# Aronszajn's intermediate Hamiltonians, which keep a few squares of a positive perturbation: two C–N σ bonds and one lone pair of trimethylamine with the three bonds at N in one plane

Trimethylamine (C₃H₉N, SMILES CN(C)C, with its heavy atoms numbered from the left), with the three bonds at N in one plane. Bond lengths in Å: C1–N, N–C3 1.45. We keep 6 electrons in 5 delocalized RHF/6-31G orbitals, named by their main parts, and freeze the other 28. Filled in the mean field: 1 = σ(C1–N) + σ(N–C3), 2 = σ(C1–N) − σ(N–C3), 3 = p(N). Empty: 4 = σ*(C1–N) − σ*(N–C3), 5 = σ*(C1–N) + σ*(N–C3). The exchange integrals (pq|pq) listed below are rounded up, to keep the repulsion positive.

H = Σ h_pq E_pq + ½ Σ (pq|rs) (E_pq E_rs − δ_qr E_ps), where E_pq = a†_p↑ a_q↑ + a†_p↓ a_q↓. It is defined by these rounded integrals, in units of 5 millihartree, with h_pq = h_qp and (pq|rs) = (qp|rs) = (rs|pq). Any others are zero.
h11 = −745, h22 = −655, h33 = −623, h44 = −478, h55 = −481, h13 = 1, h14 = 112, h25 = 105, h34 = 2
(11|11) = 133, (11|22) = 116, (11|33) = 114, (11|44) = 116, (11|55) = 112, (22|22) = 115, (22|33) = 105, (22|44) = 105, (22|55) = 112, (33|33) = 128, (33|44) = 99, (33|55) = 106, (44|44) = 110, (44|55) = 105, (55|55) = 117
(12|12) = 29, (13|13) = 17, (14|14) = 26, (15|15) = 10, (23|23) = 5, (24|24) = 15, (25|25) = 27, (34|34) = 7, (35|35) = 4, (45|45) = 24
(11|14) = −27, (11|25) = −17, (22|14) = −14, (22|25) = −16, (33|13) = −1, (33|14) = −28, (33|25) = −28, (44|14) = −17, (44|25) = −8, (55|14) = −15, (55|25) = −20
(12|15) = 1, (12|24) = 10, (12|45) = 23, (13|34) = −9, (14|25) = 19, (14|34) = 1, (15|24) = 10, (15|45) = 5, (23|35) = −3, (24|45) = 13

Proved bounds are rounded outwards, and the gaps between them come from the printed numbers. Means, estimates and other approximate numbers below are rounded one at a time, so a list of them can miss its exact total in the last digit, and one that shows as zero may just be small.

Let E be the lowest energy of 6 electrons in a singlet. The plan is to write H = B + V, where B's spectrum is known and V is positive, and then to keep just enough of V. We use the whole space to decide what to keep. But the proof needs V's action on only a few states, so it also works when there are infinitely many, provided that B has only finitely many levels, and no continuum, below E. Write n1 = E_11, T12 = E_12 + E_21 and so on.

## A trial state

H is small enough to diagonalize numerically, so we use the ground state and its energy to choose a short trial state, allowing up to nine configurations and 30 determinants in all. For an upper bound, mix these configurations, where |22↑↓0⟩ means a†_1↑ a†_1↓ a†_2↑ a†_2↓ a†_3↑ a†_4↓ acting on the vacuum, and so on:
φ1 = |22200⟩
φ2 = |↑↑2↓↓⟩ + |↑↓2↑↓⟩ − 2|↑↓2↓↑⟩ − 2|↓↑2↑↓⟩ + |↓↑2↓↑⟩ + |↓↓2↑↑⟩
φ3 = |20202⟩
φ4 = |02220⟩
φ5 = |20220⟩
φ6 = |02202⟩
φ7 = |22020⟩
φ8 = |22↑↓0⟩ − |22↓↑0⟩
φ9 = |00222⟩
The determinant |22200⟩ has the energy −2·745 − 2·655 − 2·623 + 133 + 115 + 128 + 4·116 + 4·114 + 4·105 − 2·29 − 2·17 − 2·5 = −2432. By the Slater–Condon rules, the lower triangle of ⟨φi|H + 2432|φj⟩ is
φ1: 0
φ2: −114, 5568
φ3: 27, 24, 378
φ4: 26, 24, 0, 455
φ5: 15, 138, 24, 29, 327
φ6: 10, 138, 29, 24, 0, 494
φ7: 7, 0, 0, 17, 5, 0, 242
φ8: 4, 0, 0, 0, 0, 0, 4, 216
φ9: 0, −114, 26, 27, 10, 15, 0, 0, 793
Take ψ = 500 φ1 + 11 φ2 − 34 φ3 − 27 φ4 − 22 φ5 − 10 φ6 − 12 φ7 − 9 φ8 + 4 φ9. Then ⟨ψ|H + 2432|ψ⟩ = −1746609 and ⟨ψ|ψ⟩ = 254243, so E ≤ −2432 − 1746609/254243 ≤ −2438.86.

## Choosing the solvable part

Taking V to be the whole repulsion would leave a lowest energy of about −4226, which is far too low. So put only the repulsion of the density's fluctuation into V. That is ½ Σ (pq|rs) δE_pq δE_rs, with each δE measured from its mean in φ1, and an exact Cholesky factorization shows that it is a sum of squares. What it leaves of H is
−2092 − 126.5 n1 − 78.5 n2 − 9.5 n3 + 71 n4 + 88 n5 − T13 − 7 T14 − 4.5 T25 + 2 T34
Squaring a_p ± a_q and its adjoint bounds each ±T_pq by n_p + n_q, by 4 − n_p − n_q, and so by 2. Use the first if φ1 has fewer than two electrons in p and q, the second if it has more, and otherwise 2. Putting those squares into V too leaves
B = −2123 − 125.5 n1 − 78.5 n2 − 8.5 n3 + 71 n4 + 88 n5

From here on, measure energies from −2432, so that the upper bound from ψ is −6.86. With the occupations written in a row, the lowest of B's 50 singlet levels are
−116 for 22200, −36.5 for 22110, −19.5 for 22101, 33.5 for 21210, 43 for 22020, 50.5 for 21201
Each square that we keep will have rank one, so adding it to B can lift only one level past a given energy. So a tight bound needs a square for each level of B below E. If no level lies between E and the energy of ψ, that is three squares.

## Keeping one square

Since V = H − B is positive, the Cauchy–Schwarz inequality gives V ≥ V|ψ⟩⟨ψ|V/⟨ψ|V|ψ⟩. More generally, for several states u,
V ≥ Σ V|u_j⟩ (S⁻¹)_jk ⟨u_k|V, with S_jk = ⟨u_j|V|u_k⟩,
because the difference is (1 − R)† V (1 − R), for R = Σ |u_j⟩ (S⁻¹)_jk ⟨u_k|V. Call B plus the right-hand side H′. It acts on each u just as H does, so it is best to start with a good trial state.
For the normalized ψ, V has a mean of about 103.5, and Vψ has a length of about 112.9, with 92% of its weight on 22200, 3.4% on 11211, 1.8% on 20202 and 1.7% on 02220, leaving out any smaller parts.

The lowest levels of H′ are now about −36.52, −19.50 and −7.19. In its lowest state, the part of V that has been left out has a mean of about 144.59.

## The second square

Let w be the lowest state of H′, normalized, and V′ the part of V that is left out. Adding a state χ to the u raises the energy of w by ⟨χ|V′|w⟩²/⟨χ|V′|χ⟩, but the lowest level can't rise past the present second one. For each new square, we evaluate that formula for every configuration of up to six determinants that the u don't already span. The leading candidates are those in the top three, either by that formula or by their weight in w. Here are the leading candidates out of 50 configurations, with computed values.

|22200⟩: weight 0.001 in w, raises its energy by 5.20, new lowest level −33.64
|22↑↓0⟩ − |22↓↑0⟩: weight 0.999 in w, raises its energy by 144.59, new lowest level −19.50
|20↑↓2⟩ − |20↓↑2⟩: weight 0.000 in w, raises its energy by 4.11, new lowest level −33.93
|↑↓2↑↓⟩ − |↑↓2↓↑⟩ − |↓↑2↑↓⟩ + |↓↑2↓↑⟩: weight 0.000 in w, raises its energy by 0.00, new lowest level −36.52

Take χ1 = |22↑↓0⟩ − |22↓↑0⟩. For the normalized χ1, V has a mean of about 144.5, and Vχ1 has a length of about 153.0, with 89% of its weight on 22110, 3.1% on 20112, 3.1% on 21111 and 2.3% on 11121, leaving out any smaller parts.

The lowest levels of H′ are now about −19.50, −7.19 and 33.50. In its lowest state, the part of V that has been left out has a mean of about 138.50.

## The third square

|22200⟩: weight 0.000 in w, raises its energy by 0.00, new lowest level −19.50
|22↑0↓⟩ − |22↓0↑⟩: weight 1.000 in w, raises its energy by 138.50, new lowest level −7.19
|22020⟩: weight 0.000 in w, raises its energy by 0.00, new lowest level −19.50
|↑↓↑↓2⟩ − |↑↓↓↑2⟩ − |↓↑↑↓2⟩ + |↓↑↓↑2⟩: weight 0.000 in w, raises its energy by 2.03, new lowest level −18.24
|02↑2↓⟩ − |02↓2↑⟩: weight 0.000 in w, raises its energy by 3.51, new lowest level −17.23

Take χ2 = |22↑0↓⟩ − |22↓0↑⟩. For the normalized χ2, V has a mean of about 138.5, and Vχ2 has a length of about 146.0, with 90% of its weight on 22101, 3.2% on 02121, 2.5% on 11112 and 1.7% on 12111, leaving out any smaller parts.

The lowest levels of H′ are now about −7.19, 33.50 and 42.95. In its lowest state, the part of V that has been left out has a mean of about 0.41.
The lowest level is now within about 12% of the upper bound, which is our rule for stopping.

## Proving the bound

Completing squares in two different orders shows that the number of levels of H′ below L is the number of levels of B below L, less the number of negative eigenvalues of the Weinstein–Aronszajn matrix
W_jk = S_jk + ⟨u_j|V (B − L)⁻¹ V|u_k⟩.
Take L = −7.2, which has three levels of B below it. With the states as written, and not normalized, the lower triangle of W is about
ψ: −2192
χ1: 423, −1112
χ2: 0, 0, −2825
Gaussian elimination in exact arithmetic, on the unrounded matrix, gives pivots of about −2192, −1030 and −2825, of which three are negative. So H′ has no level below L, and E ≥ −2432 − 7.2 = −2439.2.

## Result

So −2439.20 ≤ E ≤ −2438.86 is proved for this Hamiltonian. The window is 0.34 wide (about 1.7 millihartree), against the 6.86 by which the upper bound lies below the mean-field determinant. Diagonalizing in floating point gives E ≈ −2439.03, which isn't part of the proof.

# The same method for two C–N σ bonds and one lone pair of trimethylamine with the three bonds at N each 32° out of plane

Trimethylamine (C₃H₉N, SMILES CN(C)C, with its heavy atoms numbered from the left), with the three bonds at N each 32° out of plane. Bond lengths in Å: C1–N, N–C3 1.45. We keep 6 electrons in 5 delocalized RHF/6-31G orbitals, named by their main parts, and freeze the other 28. Filled in the mean field: 1 = σ(C1–N) + σ(N–C3) + sp(N), 2 = σ(C1–N) − σ(N–C3), 3 = sp(N). Empty: 4 = σ*(C1–N) − σ*(N–C3), 5 = σ*(C1–N) + σ*(N–C3). The exchange integrals (pq|pq) listed below are rounded up, to keep the repulsion positive.

H = Σ h_pq E_pq + ½ Σ (pq|rs) (E_pq E_rs − δ_qr E_ps), where E_pq = a†_p↑ a_q↑ + a†_p↓ a_q↓. It is defined by these rounded integrals, in units of 5 millihartree, with h_pq = h_qp and (pq|rs) = (qp|rs) = (rs|pq). Any others are zero.
h11 = −753, h22 = −644, h33 = −627, h44 = −480, h55 = −487, h13 = −10, h14 = 109, h25 = 98, h34 = −25
(11|11) = 136, (11|22) = 116, (11|33) = 108, (11|44) = 119, (11|55) = 112, (22|22) = 114, (22|33) = 102, (22|44) = 106, (22|55) = 110, (33|33) = 132, (33|44) = 95, (33|55) = 103, (44|44) = 114, (44|55) = 106, (55|55) = 113
(12|12) = 27, (13|13) = 15, (14|14) = 25, (15|15) = 11, (23|23) = 7, (24|24) = 12, (25|25) = 28, (34|34) = 7, (35|35) = 10, (45|45) = 21
(11|13) = −3, (11|14) = −28, (11|25) = −14, (11|34) = 2, (22|13) = −1, (22|14) = −15, (22|25) = −15, (22|34) = 2, (33|13) = 15, (33|14) = −22, (33|25) = −28, (33|34) = 10, (44|13) = −7, (44|14) = −20, (44|25) = −7, (44|34) = 2, (55|14) = −14, (55|25) = −16, (55|34) = 2
(12|15) = 1, (12|23) = −1, (12|24) = 7, (12|35) = −12, (12|45) = 20, (13|14) = −3, (13|25) = −11, (13|34) = 1, (14|25) = 18, (14|34) = −7, (15|23) = −6, (15|24) = 9, (15|45) = 6, (23|24) = −3, (23|35) = −3, (23|45) = −4, (24|35) = −5, (24|45) = 10, (25|34) = −8, (35|45) = −8

Let E be the lowest energy of 6 electrons in a singlet.

## A trial state

H is small enough to diagonalize numerically, so we use the ground state and its energy to choose a short trial state, allowing up to nine configurations and 30 determinants in all. For an upper bound, mix these configurations, where |↑2↓20⟩ means a†_1↑ a†_2↑ a†_2↓ a†_3↓ a†_4↑ a†_4↓ acting on the vacuum, and so on:
φ1 = |22200⟩
φ2 = |20202⟩
φ3 = |↑↑2↓↓⟩ + |↑↓2↑↓⟩ − 2|↑↓2↓↑⟩ − 2|↓↑2↑↓⟩ + |↓↑2↓↑⟩ + |↓↓2↑↑⟩
φ4 = |02220⟩
φ5 = |2↑↓↑↓⟩ − |2↑↓↓↑⟩ − |2↓↑↑↓⟩ + |2↓↑↓↑⟩
φ6 = |20220⟩
φ7 = |22002⟩
φ8 = |↑2↓20⟩ − |↓2↑20⟩
φ9 = |02202⟩
The determinant |22200⟩ has the energy −2·753 − 2·644 − 2·627 + 136 + 114 + 132 + 4·116 + 4·108 + 4·102 − 2·27 − 2·15 − 2·7 = −2460. By the Slater–Condon rules, the lower triangle of ⟨φi|H + 2460|φj⟩ is
φ1: 0
φ2: 28, 327
φ3: −108, 12, 5370
φ4: 25, 0, 12, 478
φ5: 26, 0, −18, 0, 1222
φ6: 12, 21, 120, 27, −6, 316
φ7: 10, 7, 0, 0, −6, 0, 275
φ8: 14, 0, −24, −6, −44, 2, 0, 762
φ9: 11, 27, 120, 21, 0, 0, 15, 0, 473
Take ψ = 200 φ1 − 16 φ2 + 4 φ3 − 10 φ4 − 4 φ5 − 7 φ6 − 7 φ7 − 4 φ8 − 4 φ9. Then ⟨ψ|H + 2460|ψ⟩ = −307629 and ⟨ψ|ψ⟩ = 40758, so E ≤ −2460 − 307629/40758 ≤ −2467.54.

## Choosing the solvable part

Taking V to be the whole repulsion would leave a lowest energy of about −4226, which is far too low. So put only the repulsion of the density's fluctuation into V. That is ½ Σ (pq|rs) δE_pq δE_rs, with each δE measured from its mean in φ1, and an exact Cholesky factorization shows that it is a sum of squares. What it leaves of H is
−2068 − 140 n1 − 74 n2 − 28.5 n3 + 70.5 n4 + 71.5 n5 + 10 T13 − 4 T14 − 4.5 T25 + 4 T34
Squaring a_p ± a_q and its adjoint bounds each ±T_pq by n_p + n_q, by 4 − n_p − n_q, and so by 2. Use the first if φ1 has fewer than two electrons in p and q, the second if it has more, and otherwise 2. Putting those squares into V too leaves
B = −2133 − 130 n1 − 74 n2 − 18.5 n3 + 70.5 n4 + 71.5 n5

From here on, measure energies from −2460, so that the upper bound from ψ is −7.54. With the occupations written in a row, the lowest of B's 50 singlet levels are
−118 for 22200, −29 for 22110, −28 for 22101, 26.5 for 21210, 27.5 for 21201, 60 for 22020
Each square that we keep will have rank one, so adding it to B can lift only one level past a given energy. So a tight bound needs a square for each level of B below E. If no level lies between E and the energy of ψ, that is three squares.

## Keeping one square

For the normalized ψ, V has a mean of about 104.7, and Vψ has a length of about 114.0, with 92% of its weight on 22200, 2.7% on 11211, 1.6% on 20202 and 1.5% on 02220, leaving out any smaller parts.

The lowest levels of H′ are now about −29.07, −28.00 and −8.40. In its lowest state, the part of V that has been left out has a mean of about 160.46.

## The second square

Here are the leading candidates out of 50 configurations, with computed values.

|22200⟩: weight 0.004 in w, raises its energy by 0.00, new lowest level −29.07
|22↑↓0⟩ − |22↓↑0⟩: weight 0.996 in w, raises its energy by 160.45, new lowest level −28.00
|2↑↓↑↓⟩ − |2↑↓↓↑⟩ − |2↓↑↑↓⟩ + |2↓↑↓↑⟩: weight 0.000 in w, raises its energy by 3.20, new lowest level −28.00
|20↑↓2⟩ − |20↓↑2⟩: weight 0.000 in w, raises its energy by 4.16, new lowest level −28.00
|↑↓2↑↓⟩ − |↑↓2↓↑⟩ − |↓↑2↑↓⟩ + |↓↑2↓↑⟩: weight 0.000 in w, raises its energy by 0.75, new lowest level −28.67

Take χ1 = |22↑↓0⟩ − |22↓↑0⟩. For the normalized χ1, V has a mean of about 161.0, and Vχ1 has a length of about 170.1, with 90% of its weight on 22110, 2.7% on 20112, 2.5% on 21111 and 1.7% on 11121, leaving out any smaller parts.

The lowest levels of H′ are now about −28.00, −8.47 and 26.50. In its lowest state, the part of V that has been left out has a mean of about 156.00.

## The third square

|22200⟩: weight 0.000 in w, raises its energy by 0.00, new lowest level −28.00
|22↑0↓⟩ − |22↓0↑⟩: weight 1.000 in w, raises its energy by 156.00, new lowest level −8.47
|22020⟩: weight 0.000 in w, raises its energy by 0.00, new lowest level −28.00
|↑↓↑↓2⟩ − |↑↓↓↑2⟩ − |↓↑↑↓2⟩ + |↓↑↓↑2⟩: weight 0.000 in w, raises its energy by 1.66, new lowest level −27.01
|02↑2↓⟩ − |02↓2↑⟩: weight 0.000 in w, raises its energy by 2.73, new lowest level −26.32

Take χ2 = |22↑0↓⟩ − |22↓0↑⟩. For the normalized χ2, V has a mean of about 156.0, and Vχ2 has a length of about 163.4, with 91% of its weight on 22101, 2.3% on 02121 and 1.8% on 11112, leaving out any smaller parts.

The lowest levels of H′ are now about −8.47, 26.37 and 26.99. In its lowest state, the part of V that has been left out has a mean of about 2.23.

## The fourth square

|22200⟩: weight 0.972 in w, raises its energy by 0.01, new lowest level −8.46
|22020⟩: weight 0.007 in w, raises its energy by 1.85, new lowest level −8.07
2|2↑↑↓↓⟩ − |2↑↓↑↓⟩ − |2↑↓↓↑⟩ − |2↓↑↑↓⟩ − |2↓↑↓↑⟩ + 2|2↓↓↑↑⟩: weight 0.001 in w, raises its energy by 0.16, new lowest level −8.41
|2↑02↓⟩ − |2↓02↑⟩: weight 0.000 in w, raises its energy by 0.10, new lowest level −8.43
|20202⟩: weight 0.006 in w, raises its energy by 0.01, new lowest level −8.46

Take χ3 = |22020⟩. For the normalized χ3, V has a mean of about 246.0, and Vχ3 has a length of about 256.2, with 92% of its weight on 22020 and 2.7% on 21021, leaving out any smaller parts.

The lowest levels of H′ are now about −8.07, 26.37 and 27.00. In its lowest state, the part of V that has been left out has a mean of about 0.41.
The lowest level is now within about 12% of the upper bound, which is our rule for stopping.

## Proving the bound

Take L = −8.07, which has three levels of B below it. With the states as written, and not normalized, the lower triangle of W is about
ψ: 13721
χ1: 2445.9, −2112.4
χ2: 0, 0, −2102.8
χ3: 4325.1, 48.466, 0, 1152.9
Gaussian elimination in exact arithmetic, on the unrounded matrix, gives pivots of about 13721, −2548, −2103 and −5.6, of which three are negative. So H′ has no level below L, and E ≥ −2460 − 8.07 = −2468.07.

## Result

So −2468.07 ≤ E ≤ −2467.54 is proved for this Hamiltonian. The window is 0.53 wide (about 2.6 millihartree), against the 7.54 by which the upper bound lies below the mean-field determinant. Diagonalizing in floating point gives E ≈ −2467.89, which isn't part of the proof.

# The same method for two C–N σ bonds and one lone pair of trimethylamine with the three bonds at N each 40° out of plane

Trimethylamine (C₃H₉N, SMILES CN(C)C, with its heavy atoms numbered from the left), with the three bonds at N each 40° out of plane. Bond lengths in Å: C1–N, N–C3 1.45. We keep 6 electrons in 5 delocalized RHF/6-31G orbitals, named by their main parts, and freeze the other 28. Filled in the mean field: 1 = σ(C1–N) + σ(N–C3) + sp(N), 2 = σ(C1–N) − σ(N–C3), 3 = sp(N). Empty: 4 = σ*(C1–N) + σ*(N–C3), 5 = σ*(C1–N) − σ*(N–C3). The exchange integrals (pq|pq) listed below are rounded up, to keep the repulsion positive.

H = Σ h_pq E_pq + ½ Σ (pq|rs) (E_pq E_rs − δ_qr E_ps), where E_pq = a†_p↑ a_q↑ + a†_p↓ a_q↓. It is defined by these rounded integrals, in millihartree, with h_pq = h_qp and (pq|rs) = (qp|rs) = (rs|pq). Any others are zero.
h11 = −3797, h22 = −3202, h33 = −3140, h44 = −2425, h55 = −2425, h13 = −57, h15 = 527, h24 = 462, h35 = −134
(11|11) = 688, (11|22) = 583, (11|33) = 530, (11|44) = 556, (11|55) = 599, (22|22) = 568, (22|33) = 507, (22|44) = 545, (22|55) = 529, (33|33) = 647, (33|44) = 504, (33|55) = 474, (44|44) = 552, (44|55) = 528, (55|55) = 572
(12|12) = 125, (13|13) = 69, (14|14) = 52, (15|15) = 120, (23|23) = 36, (24|24) = 139, (25|25) = 54, (34|34) = 55, (35|35) = 40, (45|45) = 99
(11|13) = −13, (11|15) = −136, (11|24) = −65, (11|35) = 7, (22|13) = −2, (22|15) = −77, (22|24) = −74, (22|35) = 10, (33|13) = 74, (33|15) = −95, (33|24) = −135, (33|35) = 63, (44|13) = −2, (44|15) = −58, (44|24) = −59, (44|35) = 3, (55|13) = −31, (55|15) = −97, (55|24) = −32, (55|35) = 6
(12|14) = 6, (12|23) = 1, (12|25) = 29, (12|34) = −64, (12|45) = 91, (13|15) = −21, (13|24) = −61, (13|35) = 17, (14|23) = −32, (14|25) = 44, (14|34) = −1, (14|45) = 33, (15|24) = 89, (15|35) = −35, (23|25) = −16, (23|34) = −18, (23|45) = −20, (24|35) = −50, (25|34) = −25, (25|45) = 46, (34|45) = −45

Let E be the lowest energy of 6 electrons in a singlet.

## A trial state

H is small enough to diagonalize numerically, so we use the ground state and its energy to choose a short trial state, allowing up to nine configurations and 30 determinants in all. For an upper bound, mix these configurations, where |↑2↓02⟩ means a†_1↑ a†_2↑ a†_2↓ a†_3↓ a†_5↑ a†_5↓ acting on the vacuum, and so on:
φ1 = |22200⟩
φ2 = |20220⟩
φ3 = |↑↑2↓↓⟩ − 2|↑↓2↑↓⟩ + |↑↓2↓↑⟩ + |↓↑2↑↓⟩ − 2|↓↑2↓↑⟩ + |↓↓2↑↑⟩
φ4 = |02202⟩
φ5 = |2↑↑↓↓⟩ + |2↑↓↑↓⟩ − 2|2↑↓↓↑⟩ − 2|2↓↑↑↓⟩ + |2↓↑↓↑⟩ + |2↓↓↑↑⟩
φ6 = |22020⟩
φ7 = |20202⟩
φ8 = |↑2↓02⟩ − |↓2↑02⟩
φ9 = |02220⟩
The determinant |22200⟩ has the energy −2·3797 − 2·3202 − 2·3140 + 688 + 568 + 647 + 4·583 + 4·530 + 4·507 − 2·125 − 2·69 − 2·36 = −12355. By the Slater–Condon rules, the lower triangle of ⟨φi|H + 12355|φj⟩ is
φ1: 0
φ2: 139, 1526
φ3: 534, −12, 26142
φ4: 120, 0, −12, 2388
φ5: 300, 180, 240, 0, 18744
φ6: 55, 36, 0, 0, −120, 1419
φ7: 54, 99, −546, 125, −120, 0, 1492
φ8: 70, 0, 180, −30, −12, 0, −2, 3832
φ9: 52, 125, −546, 99, 0, 69, 0, 0, 2352
Take ψ = 200 φ1 − 17 φ2 − 4 φ3 − 9 φ4 − 3 φ5 − 7 φ6 − 7 φ7 − 3 φ8 − 4 φ9. Then ⟨ψ|H + 12355|ψ⟩ = −1586063 and ⟨ψ|ψ⟩ = 40802, so E ≤ −12355 − 1586063/40802 ≤ −12393.8.

## Choosing the solvable part

Taking V to be the whole repulsion would leave a lowest energy of about −21112, which is far too low. So put only the repulsion of the density's fluctuation into V. That is ½ Σ (pq|rs) δE_pq δE_rs, with each δE measured from its mean in φ1, and an exact Cholesky factorization shows that it is a sum of squares. What it leaves of H is
−10286 − 722 n1 − 347 n2 − 195.5 n3 + 336.5 n4 + 336.5 n5 + 48 T13 − 12 T15 − 36.5 T24 + 32.5 T35
Squaring a_p ± a_q and its adjoint bounds each ±T_pq by n_p + n_q, by 4 − n_p − n_q, and so by 2. Use the first if φ1 has fewer than two electrons in p and q, the second if it has more, and otherwise 2. Putting those squares into V too leaves
B = −10640 − 674 n1 − 347 n2 − 147.5 n3 + 336.5 n4 + 336.5 n5

From here on, measure energies from −12355, so that the upper bound from ψ is −38.8. With the occupations written in a row, the lowest of B's 50 singlet levels are
−622 for 22200, −138 for 22110, −138 for 22101, 61.5 for 21210, 61.5 for 21201, 346 for 22020
Each square that we keep will have rank one, so adding it to B can lift only one level past a given energy. So a tight bound needs a square for each level of B below E. If no level lies between E and the energy of ψ, that is three squares.

## Keeping one square

For the normalized ψ, V has a mean of about 554, and Vψ has a length of about 597, with 94% of its weight on 22200 and 2.2% on 11211, leaving out any smaller parts.

The lowest levels of H′ are now about −138.0, −138.0 and −43.6. In its lowest state, the part of V that has been left out has a mean of about 832.9.

## The second square

Here are the leading candidates out of 50 configurations, with computed values.

|22200⟩: weight 0.000 in w, raises its energy by 0.1, new lowest level −138.0
|22↑0↓⟩ − |22↓0↑⟩: weight 1.000 in w, raises its energy by 832.9, new lowest level −138.0
|2↑↓↑↓⟩ − |2↑↓↓↑⟩ − |2↓↑↑↓⟩ + |2↓↑↓↑⟩: weight 0.000 in w, raises its energy by 14.6, new lowest level −138.0
|20↑2↓⟩ − |20↓2↑⟩: weight 0.000 in w, raises its energy by 19.9, new lowest level −138.0
|↑↓2↑↓⟩ − |↑↓2↓↑⟩ − |↓↑2↑↓⟩ + |↓↑2↓↑⟩: weight 0.000 in w, raises its energy by 4.3, new lowest level −138.0

Take χ1 = |22↑0↓⟩ − |22↓0↑⟩. For the normalized χ1, V has a mean of about 833, and Vχ1 has a length of about 881, with 89% of its weight on 22101, 2.5% on 20121, 2.1% on 21111 and 1.5% on 11112, leaving out any smaller parts.

The lowest levels of H′ are now about −138.0, −43.7 and 59.5. In its lowest state, the part of V that has been left out has a mean of about 807.0.

## The third square

|22200⟩: weight 0.000 in w, raises its energy by 0.0, new lowest level −138.0
|22↑↓0⟩ − |22↓↑0⟩: weight 1.000 in w, raises its energy by 807.0, new lowest level −43.7
|22020⟩: weight 0.000 in w, raises its energy by 0.0, new lowest level −138.0
|2↑↓20⟩ − |2↓↑20⟩: weight 0.000 in w, raises its energy by 10.2, new lowest level −133.7
|02↑↓2⟩ − |02↓↑2⟩: weight 0.000 in w, raises its energy by 12.5, new lowest level −130.3

Take χ2 = |22↑↓0⟩ − |22↓↑0⟩. For the normalized χ2, V has a mean of about 807, and Vχ2 has a length of about 846, with 91% of its weight on 22110, 2.0% on 02112, 1.7% on 11121 and 1.5% on 22011, leaving out any smaller parts.

The lowest levels of H′ are now about −43.7, 59.5 and 61.1. In its lowest state, the part of V that has been left out has a mean of about 12.6.

## The fourth square

|22200⟩: weight 0.968 in w, raises its energy by 0.1, new lowest level −43.6
|22002⟩: weight 0.007 in w, raises its energy by 7.9, new lowest level −41.8
|2↑2↓0⟩ − |2↓2↑0⟩: weight 0.004 in w, raises its energy by 3.4, new lowest level −43.3
|20220⟩: weight 0.006 in w, raises its energy by 0.3, new lowest level −43.5
|↑2↓20⟩ − |↓2↑20⟩: weight 0.000 in w, raises its energy by 0.3, new lowest level −43.5

Take χ3 = |22002⟩. For the normalized χ3, V has a mean of about 1235, and Vχ3 has a length of about 1286, with 92% of its weight on 22002 and 2.4% on 21012, leaving out any smaller parts.

The lowest levels of H′ are now about −41.8, 59.5 and 61.1. In its lowest state, the part of V that has been left out has a mean of about 4.9.
The lowest level is now within about 12% of the upper bound, which is our rule for stopping.

## Proving the bound

Take L = −41.8, which has three levels of B below it. With the states as written, and not normalized, the lower triangle of W is about
ψ: 77571
χ1: −3116, −12445
χ2: 0, 0, −11756
χ3: 20490, 467, 0, 5223
Gaussian elimination in exact arithmetic, on the unrounded matrix, gives pivots of about 77571, −12571, −11756 and −57, of which three are negative. So H′ has no level below L, and E ≥ −12355 − 41.8 = −12396.8.

## Result

So −12396.8 ≤ E ≤ −12393.8 is proved for this Hamiltonian. The window is 3.0 millihartree wide, against the 38.8 by which the upper bound lies below the mean-field determinant. Diagonalizing in floating point gives E ≈ −12395.7, which isn't part of the proof.